⁶²Zn in Elliott's model with spin–orbit coupling: Casimir bounds

⁶²Zn is modelled as ten protons and twelve neutrons in the pf shell, a finite basis of ten oscillator orbitals, outside ⁴⁰Ca. In MeV,
H = −0.02 Q·Q − Σl·s,
where Q = Σ √(16π/5) r²Y₂ is Elliott's quadrupole operator within the shell (oscillator length 1), and Σl·s is the spin–orbit coupling. Bound the ground-state energy E.

Bounds are rounded outwards (lower ones down, upper ones up). Gaps come from the printed numbers.

E is at least the sum of the terms' separate minima, which group theory bounds. Q·Q = 4C − 3L(L + 1) ≤ 4C, with the SU(3) Casimir C = λ² + μ² + λμ + 3λ + 3μ. The orbital symmetry is a Young diagram of 22 boxes, with at most four columns (for the four spin–isospin states), the first two holding at least 12. Its greatest C comes from giving its rows to orbitals (n_z, n_x, n_y) in an extreme order, with λ = Σ(n_z − n_x) and μ = Σ(n_x − n_y). For [4 4 4 4 4 2],
4·(3,0,0) + 4·(2,1,0) + 4·(1,2,0) + 4·(2,0,1) + 4·(0,3,0) + 2·(1,1,1) = (34, 26, 6), so (λ, μ) = (8, 20) and C = 708.
Another order gives 4·(3,0,0) + 4·(2,1,0) + 4·(2,0,1) + 4·(1,2,0) + 4·(1,1,1) + 2·(0,3,0) = (36, 22, 8), so (λ, μ) = (14, 14) and C = 672.
Another order gives 4·(3,0,0) + 4·(2,1,0) + 4·(2,0,1) + 4·(1,2,0) + 4·(1,1,1) + 2·(1,0,2) = (38, 16, 12), so (λ, μ) = (22, 4) and C = 666.
The best eight of the 53 diagrams are:
diagram | quanta | (λ, μ) | C | −0.08 C
[4 4 4 4 4 2] | (34, 26, 6) | (8, 20) | 708 | −56.64
[4 4 4 4 4 1 1] | 4·(3,0,0) + 4·(2,1,0) + 4·(1,2,0) + 4·(2,0,1) + 4·(0,3,0) + (1,1,1) + (0,2,1) = (33, 27, 6) | (6, 21) | 684 | −54.72
[4 4 4 4 3 3] | 4·(3,0,0) + 4·(2,1,0) + 4·(1,2,0) + 4·(0,3,0) + 3·(2,0,1) + 3·(1,1,1) = (33, 27, 6) | (6, 21) | 684 | −54.72
[4 4 4 4 3 2 1] | 4·(3,0,0) + 4·(2,1,0) + 4·(1,2,0) + 4·(0,3,0) + 3·(2,0,1) + 2·(1,1,1) + (0,2,1) = (32, 28, 6) | (4, 22) | 666 | −53.28
[4 4 4 4 2 2 2] | 4·(3,0,0) + 4·(2,1,0) + 4·(1,2,0) + 4·(0,3,0) + 2·(2,0,1) + 2·(1,1,1) + 2·(0,2,1) = (30, 30, 6) | (0, 24) | 648 | −51.84
[4 4 4 3 3 3 1] | 4·(3,0,0) + 4·(2,1,0) + 4·(1,2,0) + 3·(2,0,1) + 3·(0,3,0) + 3·(1,1,1) + (0,2,1) = (33, 26, 7) | (7, 19) | 621 | −49.68
[4 4 4 4 3 1 1 1] | 4·(3,0,0) + 4·(2,1,0) + 4·(1,2,0) + 4·(0,3,0) + 3·(2,0,1) + (1,1,1) + (0,2,1) + (1,0,2) = (32, 27, 7) | (5, 20) | 600 | −48
[4 4 4 3 3 2 2] | 4·(3,0,0) + 4·(2,1,0) + 4·(1,2,0) + 3·(2,0,1) + 3·(0,3,0) + 2·(1,1,1) + 2·(0,2,1) = (32, 27, 7) | (5, 20) | 600 | −48

Next, l·s is 3/2 in f7/2, 1/2 in p3/2, −1 in p1/2 and −2 in f5/2. Filling in that order with protons and with neutrons, Σl·s ≤ [8·(3/2) + 2·(1/2)] + [8·(3/2) + 4·(1/2)] = 27. Together, E ≥ −56.64 − 1·27 = −83.64 MeV.

The density-matrix conditions DQG (⟨O†O⟩ ≥ 0 for O quadratic in the nucleon operators) and T1, T2 (⟨O†O + OO†⟩ ≥ 0 for cubic O), averaged over isospin with ⟨T²⟩ ≥ 2, treat the terms together. The caps Q·Q ≤ 2832 and Σl·s ≤ 27 can be added to them. Gaps to the best upper bound are shares of the quadrupole energy's cap, 56.64 MeV, and the relaxations' means are uncertified.
method | bound | gap | ⟨Q·Q⟩ | ⟨Σl·s⟩ | time
separate minima | ≥ −83.64 | 48% | – | – | –
DQG | ≥ −95.84 | 70% | 4776.57 | 0.31 | 0.3 s
DQG, caps | ≥ −70.94 | 26% | 2832.00 | 14.30 | 0.3 s
DQG, T1, T2 | ≥ −63.68 | 13% | 2769.96 | 8.28 | 28 s
DQG, T1, T2, caps | ≥ −63.68 | 13% | 2769.96 | 8.28 | 35 s
Hartree–Fock | ≤ −56.45 | – | 2522.95 | 6.00 | 0.3 s

The DQG optimum exceeds Q·Q's cap by 1944.57. Adding one cap alone raises its bound to −70.94 for Q·Q, and the other changes nothing to these digits. With T1 and T2, the caps add nothing to these digits. In the best trial state, the terms fall short of their caps by 0.02·(2832 − 2522.95) ≈ 6.18 MeV (Q·Q) and 1·(27 − 6.00) ≈ 21.00 MeV (Σl·s). In all, −63.68 ≤ E ≤ −56.45 MeV, with the lower bound from the row for DQG, T1 and T2, whose own certificate isn't printed. Since no other term can pass its cap, the ground state has ⟨Q·Q⟩ ≥ (56.45 − 1·27)/0.02 ≥ 1472.